Contact forces on a line: energy bounds for AAAABC with masses 1 : 1 : 6

Particles on a continuous line, at zero total momentum, have H = Σpᵢ²/2mᵢ − Σgᵢⱼ δ(xᵢ − xⱼ), with ħ = 1, masses m_A = 1, m_B = 1 and m_C = 6, and couplings g_AA = 1, g_AB = 1, g_AC = 3 and g_BC = 2. Like particles are bosons. Bound the bottom E of the spectrum of AAAABC, and test its stability.

Bounds given as decimals are rounded outwards (lower ones down, upper ones up), and decimal values of ε down. Percentages come from the printed numbers.

Pairs. If the kinetic energy is shared out as Σaᵢⱼpᵢⱼ², with pᵢⱼ conjugate to xᵢ − xⱼ, each attractive pair contributes at least −g²/4a. With μ the reduced mass, the naive a = 1/(10μ) drops the pairs' overall motion, and Hall and Post's a = (mᵢ + mⱼ)/(2μΣm) does not. Their optimized version also mixes spectators' momenta into each pᵢⱼ (particles are numbered alphabetically). Percentages are gaps to the best upper bound, relative to its size.
The attractive pairs AA, AB, AC and BC get a = (1/5, 1/5, 7/60, 7/60) and E ≥ 6 × (−5/4) + 4 × (−5/4) + 4 × (−135/7) − 60/7 = −1375/14 (190%), or a = (2/11, 2/11, 49/132, 49/132) and E ≥ 6 × (−11/8) + 4 × (−11/8) + 4 × (−297/49) − 132/49 ≥ −40.69 (20%). With p₁₂ = (p₁ − p₂)/2, p₁₅ = (p₁ − p₅)/2 + (3/44)(p₂ + p₃ + p₄) + (7/88)p₆, p₁₆ = (p₁ − p₆)/2 − (4/11)(p₂ + p₃ + p₄) − (15/44)p₅ and p₅₆ = (p₅ − p₆)/2 − (11/29)(p₁ + p₂ + p₃ + p₄), the shares can be a = (0.16935, 0.18455, 0.39716, 0.29517), rounded down, and E ≥ −40.33 (19%).

Orderings. Cut space into the orderings of the particles, and split each contact's g into shares y and y′ for the two orderings that meet there. In one ordering, give the particles numbers u that step up by y from left to right. Completing the squares |∂ᵢΨ + 2mᵢuᵢΨ|², with Σmu shifted to 0, absorbs those shares and leaves the energy ε = −2[Σmu² − (Σmu)²/Σm], so E ≥ min ε. One choice is y = g/2. Another is Barta's, 2mᵢuᵢ = −∂ᵢ ln ψ for ψ = exp(−Σκᵢⱼ|xᵢ − xⱼ|) with κ = μg, and then ε is ψ's local energy. Mirror images are counted together.
Here κ = 1/2 (AA), 1/2 (AB), 18/7 (AC) and 12/7 (BC).
ordering | ε for y = g/2 | 2mu from ψ | its ε
AAAABC | −295/11 | −32/7, −25/7, −18/7, −11/7, 2/7, 12 | −1637/49
AAAACB | −367/11 | −32/7, −25/7, −18/7, −11/7, 60/7, 26/7 | −1685/49
AAABAC | −430/11 | −32/7, −25/7, −18/7, −5/7, −4/7, 12 | −1595/49
AAABCA | −26 | −32/7, −25/7, −18/7, −5/7, 48/7, 32/7 | −1703/49
AAACAB | −400/11 | −32/7, −25/7, −18/7, 24/7, 25/7, 26/7 | −1685/49
AAACBA | −322/11 | −32/7, −25/7, −18/7, 24/7, 19/7, 32/7 | −1727/49
AABAAC | −430/11 | −32/7, −25/7, −12/7, −11/7, −4/7, 12 | −1553/49
AABACA | −410/11 | −32/7, −25/7, −12/7, −11/7, 48/7, 32/7 | −1661/49
AABCAA | −295/11 | −32/7, −25/7, −12/7, 12/7, 25/7, 32/7 | −1733/49
AACAAB | −400/11 | −32/7, −25/7, −12/7, 18/7, 25/7, 26/7 | −1649/49
AACABA | −400/11 | −32/7, −25/7, −12/7, 18/7, 19/7, 32/7 | −1691/49
ABAAAC | −430/11 | −32/7, −19/7, −18/7, −11/7, −4/7, 12 | −1511/49
ABAACA | −410/11 | −32/7, −19/7, −18/7, −11/7, 48/7, 32/7 | −1619/49
ACAAAB | −410/11 | −32/7, −48/7, 11/7, 18/7, 25/7, 26/7 | −1577/49
BAAAAC | −430/11 | −26/7, −25/7, −18/7, −11/7, −4/7, 12 | −1469/49
Halving is limited by AAABAC, where u = (0, 1/2, 1, 3/2, 2, 7/2) and E ≥ −2[81 − 26²/11] = −430/11 (16%). Barta's choice is limited by AABCAA, and gives E ≥ −1733/49 (4.6%).

Best shares. Maximizing min ε, with y + y′ ≥ g at each contact, is a convex problem, whose solution is rounded here. The last column compares its multipliers with the orderings' probabilities in the best one-term trial state shown below, each rounded so that they add up to 1.
ordering | y | ε | probability
AAAABC | 0.5, 0.5, 0.5, 0.896, 0.908 | −33.84 | 0.021 / 0.021
AAAACB | 0.5, 0.5, 0.5, 1.493, 1.092 | −33.85 | 0.069 / 0.068
AAABAC | 0.5, 0.5, 0.85, 0.104, 1.378 | −33.87 | 0.022 / 0.022
AAABCA | 0.5, 0.5, 0.893, 0.957, 1.622 | −33.82 | 0.061 / 0.059
AAACAB | 0.5, 0.5, 1.527, 1.507, 0.11 | −33.84 | 0.115 / 0.114
AAACBA | 0.5, 0.5, 1.541, 1.043, 0.89 | −33.85 | 0.098 / 0.092
AABAAC | 0.5, 0.819, 0.15, 0.5, 1.382 | −33.84 | 0.023 / 0.024
AABACA | 0.5, 0.851, 0.107, 1.417, 1.618 | −33.86 | 0.065 / 0.064
AABCAA | 0.5, 0.893, 1, 1.583, 0.5 | −33.84 | 0.096 / 0.090
AACAAB | 0.5, 1.563, 1.473, 0.5, 0.149 | −33.85 | 0.121 / 0.124
AACABA | 0.5, 1.576, 1.459, 0.107, 0.851 | −33.86 | 0.104 / 0.101
ABAAAC | 0.799, 0.181, 0.5, 0.5, 1.389 | −33.83 | 0.025 / 0.027
ABAACA | 0.822, 0.149, 0.5, 1.424, 1.611 | −33.84 | 0.071 / 0.072
ACAAAB | 1.599, 1.437, 0.5, 0.5, 0.178 | −33.83 | 0.081 / 0.088
BAAAAC | 0.201, 0.5, 0.5, 0.5, 1.401 | −33.85 | 0.028 / 0.034
So E ≥ −33.87, and with six decimals in y, E ≥ −33.839 (0.038%, 0.1 s).

Upper bounds. The state exp(−Σ c × gap between neighbours) is continuous if each rate c depends only on the two groups that the gap separates, and an ordering then has weight Π1/c, as does its mirror image.
Barta's ψ has c = 32/7 (A|AAABC), 26/7 (B|AAAAC), 12 (C|AAAAB), 57/7 (AA|AABC), 51/7 (AB|AAAC), 80/7 (AC|AAAB), 86/7 (BC|AAAA), 75/7 (AAA|ABC) and 69/7 (AAB|AAC), and the weighted mean of its ε gives E ≤ −33.80. A sum of six such terms gives −33.826 (5.1 s).

Result. The same method bounds the fragments, whose energies are the break-up thresholds. For the whole cluster, −33.839 ≤ E ≤ −33.826. The thresholds obey E(AAAAC) ≥ −25.551, E(AAABC) ≥ −22.645, E(AAAC) + E(AB) ≥ −16.633 and E(AABC) + E(AA) ≥ −13.974, and the rest are no lower than the last, so AAAABC is stable by at least 8.2.